Temple's inequality for a Coulomb potential with a 1/r⁴ core in three dimensions

(a) A particle in three dimensions has H = −∇² + V with V = 1/(4r⁴) − 8/r (ħ²/2m = 1). E₀ is its lowest energy with angular momentum ℓ = 1. Enclose E₀ from the mean and variance of H in simple states, with a proved bound on the next level.
(b) As in (a), with ℓ = 2.

Bounds are rounded outwards (lower ones down, upper ones up), and energy variances are rounded up. Gaps and percentages come from the rounded numbers as printed.

(a) Writing ψ = rYf(r), with Y a spherical harmonic, makes f a radial function in 5 dimensions, with ∇²f = f″ + 4f′/r and weight r⁴.

Let E₁ be the bottom of the rest of the spectrum in this sector. The Coulomb potential V₀ = −8/r has levels eₙ = −16/(n + 2)². Since
  r⁴(V − V₀) = 1/4 ≥ 0
min–max gives E₁ ≥ −16/9.

If E₁ ≥ ρ, then (H − E₀)(H − ρ) ≥ 0, so a state of mean energy η < ρ and variance σ² gives Temple's bounds η − σ²/(ρ − η) ≤ E₀ ≤ η. Take ρ = −16/9.

For f = φ = r² e^(−2r), (H + 4)f = (8/r − 10/r² + 1/(4r⁴))φ. Averaging over the normalized φ², ⟨rⁿ⁺¹⟩/⟨rⁿ⟩ = (n + 9)/4, so ⟨1/r⁸⟩ = 512/315, ⟨1/r⁶⟩ = 64/315, ⟨1/r⁵⟩ = 16/105, ⟨1/r⁴⟩ = 16/105, ⟨1/r³⟩ = 4/21, ⟨1/r²⟩ = 2/7 and ⟨1/r⟩ = 1/2. Then
  (f, (H + 4)f) = ⟨8/r − 10/r² + 1/(4r⁴)⟩ = 4 − 20/7 + 4/105 = 124/105
  ‖(H + 4)f‖² = ⟨64/r² − 160/r³ + 100/r⁴ + 4/r⁵ − 5/r⁶ + 1/(16r⁸)⟩ = 128/7 − 640/21 + 320/21 + 64/105 − 64/63 + 32/315 = 96/35
so η = −4 + 124/105 = −296/105 and σ² = 96/35 − (124/105)² < 1.35. Thus E₀ ≥ −296/105 − 1.35/(−16/9 + 296/105) > −4.12.

So −4.12 ≤ E₀ ≤ −2.81, a gap of 39% of the binding energy. Numerically (uncertified) E₀ ≈ −3.377. On the same scale the lower bound misses it by 22%, and the upper by 17%. By Eckart's inequality this state has a squared overlap of at least (ρ − η)/(ρ − E₀) ≥ (328/315)/(−16/9 + 4.12) ≥ 0.44 with the true one.

(b) Writing ψ = r²Yf(r), with Y a spherical harmonic, makes f a radial function in 7 dimensions, with ∇²f = f″ + 6f′/r and weight r⁶.

The Coulomb potential V₀ = −8/r has levels eₙ = −16/(n + 3)². Since
  r⁴(V − V₀) = 1/4 ≥ 0
min–max gives E₁ ≥ −1.

Take ρ = −1.

For f = φ = r e^(−3r/2), (H + 9/4)f = (4/r − 6/r² + 1/(4r⁴))φ. Averaging over the normalized φ², ⟨rⁿ⁺¹⟩/⟨rⁿ⟩ = (n + 9)/3, so ⟨1/r⁸⟩ = 729/4480, ⟨1/r⁶⟩ = 81/2240, ⟨1/r⁵⟩ = 81/2240, ⟨1/r⁴⟩ = 27/560, ⟨1/r³⟩ = 9/112, ⟨1/r²⟩ = 9/56 and ⟨1/r⟩ = 3/8. Then
  (f, (H + 9/4)f) = ⟨4/r − 6/r² + 1/(4r⁴)⟩ = 3/2 − 27/28 + 27/2240 = 1227/2240
  ‖(H + 9/4)f‖² = ⟨16/r² − 48/r³ + 36/r⁴ + 2/r⁵ − 3/r⁶ + 1/(16r⁸)⟩ = 18/7 − 27/7 + 243/140 + 81/1120 − 243/2240 + 729/71680 = 30393/71680
so η = −9/4 + 1227/2240 = −3813/2240 and σ² = 30393/71680 − (1227/2240)² < 0.124. Thus E₀ ≥ −3813/2240 − 0.124/(−1 + 3813/2240) > −1.879.

So −1.879 ≤ E₀ ≤ −1.702, a gap of 10% of the binding energy. Numerically (uncertified) E₀ ≈ −1.7473. On the same scale the lower bound misses it by 7.5%, and the upper by 2.6%. Weinstein's η − σ, which is first order in σ, gives only E₀ ≥ −2.055 for this state.